Frustrating spins 1/2 on an elongated square bipyramid

All 10 sites have spin s = 1/2. H = Σ J Sᵢ·Sⱼ over 20 bonds:
J = 3 on 2–3, 3–4, 5–6, 5–8
J = 2 on 1–5, 3–7, 3–9, 6–10, 7–10, 8–10
J = x on 1–2, 1–4, 1–9, 2–6, 2–9, 4–8, 4–9, 5–10, 6–7, 7–8
As x rises from 0, bound the first point x* at which the ground state's total spin changes.

Bounds are rounded outwards (lower ones down, upper ones up), and the intercepts and slopes of the states' lines are rounded up. Percentages come from the printed bounds.

Write H = A + xB. For x ≤ 0, Lieb–Mattis applies to the sublattices {1,2,4,6,7,8,9} and {3,5,10}, of spins 7×1/2 = 7/2 and 3×1/2 = 3/2, so S = 2. Let E be the lowest energy with S = 2, and F that of the other 5 sectors. Certified diagonalization (<0.1 s) gives, at x = 0:
S | multiplets | energy ≥ | slope ⟨B⟩ ≤
0 | 42 | −8.849 | −0.556
1 | 90 | −9.264 | −0.187
2 | 75 | −9.496 | 1.960
3 | 35 | −6.246 | 1.917
4 | 9 | −0.367 | 2.339
5 | 1 | 5.999 | 2.501

Split B into solvable pieces, with S(…) summing spins:
  0.5 S₂·S(1,6,9) ≥ −0.5×(1/2)×(3/2 + 1) = −0.625; likewise S₄·S(1,8,9)
  0.25 S(1,2,9)² ≥ 0.25×(1/2)×(3/2) = 0.1875; likewise S(1,4,9)²
  0.5 S₆·S(2,7) ≥ −0.5×(1/2)×(1 + 1) = −0.5; likewise S₈·S(4,7)
  0.5 S₇·S(6,8) ≥ −0.5×(1/2)×(1 + 1) = −0.5
  S₅·S₁₀ ≥ −(1/2)×(1/2 + 1) = −0.75
Pairs in several pieces get their full J: 2×0.5 = 1 on 1–2, 1–9, 2–6, 2–9, 6–7 (and pairs equivalent by symmetry). Subtract the squares' s(s+1) terms, 1.5×0.75 = 1.125. So B ≥ −2×0.625 + 2×0.1875 − 2×0.5 − 0.5 − 0.75 − 1.125 = −4.25. By Weyl, F ≥ −9.264 − 4.25x while E's state at x = 0 gives E ≤ −9.495 + 1.96x, so x* ≥ 0.231/6.21 ≥ 0.0371.

E and F are concave, so they lie above their chords and below their states' lines ⟨A⟩ + x⟨B⟩. The spin holds while one of E's lines is under F's chords, and has changed once one of F's lines is under E's chords. A coarse scan first finds the spin changed at x = 1, so start there.
x = 1: E ≥ −7.9 with line −8.777 + 0.879x, and F ≥ −9.816 (S = 1) with line −8.823 − 0.992x.
  −9.495 + 1.96x minus F's chord is −0.231 at 0 and 2.281 at 1, so x* ≥ 1×0.231/2.512 ≥ 0.091.
  S = 1's line from x = 0, −9.263 − 0.187x, minus E's chord is 0.233 at 0 and −1.55 at 1, so x* ≤ 1×0.233/1.783 ≤ 0.131.
x = 0.1: E ≥ −9.302 with line −9.493 + 1.917x, and F ≥ −9.286 (S = 1) with line −9.26 − 0.253x.
  [0, 0.1] is safe: at worst, at 0.1, −9.301 < −9.286.
  −9.493 + 1.917x minus F's chord is −0.0153 at 0.1 and 2.24 at 1, so x* ≥ 0.1 + 0.9×0.0153/2.2553 ≥ 0.1061.
  −9.26 − 0.253x minus E's chord is 0.0167 at 0.1 and −1.613 at 1, so x* ≤ 0.1 + 0.9×0.0167/1.6297 ≤ 0.1093.
x = 0.11: E ≥ −9.2825 with line −9.4927 + 1.9122x, and F ≥ −9.2885 (S = 1) with line −9.2598 − 0.2601x.
  −9.4927 + 1.9122x minus F's chord is −0.01548 at 0.1 and 0.006142 at 0.11, so x* ≥ 0.1 + 0.01×0.01548/0.021622 ≥ 0.1071.
  −9.2598 − 0.2601x minus E's chord is 0.01619 at 0.1 and −0.005911 at 0.11, so x* ≤ 0.1 + 0.01×0.01619/0.022101 ≤ 0.1074.

So 0.1071 ≤ x* ≤ 0.1074. The width is 0.28% of the lower end, and Weyl's bound reached 35% of that end. To first order in x, S = 1 would cross at (−9.264 + 9.496)/(1.96 + 0.187) ≈ 0.108. Classical spins start to cant near 0.111. Further diagonalization finds a ground state with S = 1 at x = 0.108 and 1; S = 0 at x = 2, 3 and 4; S = 1 at x = 6, 10 and 20.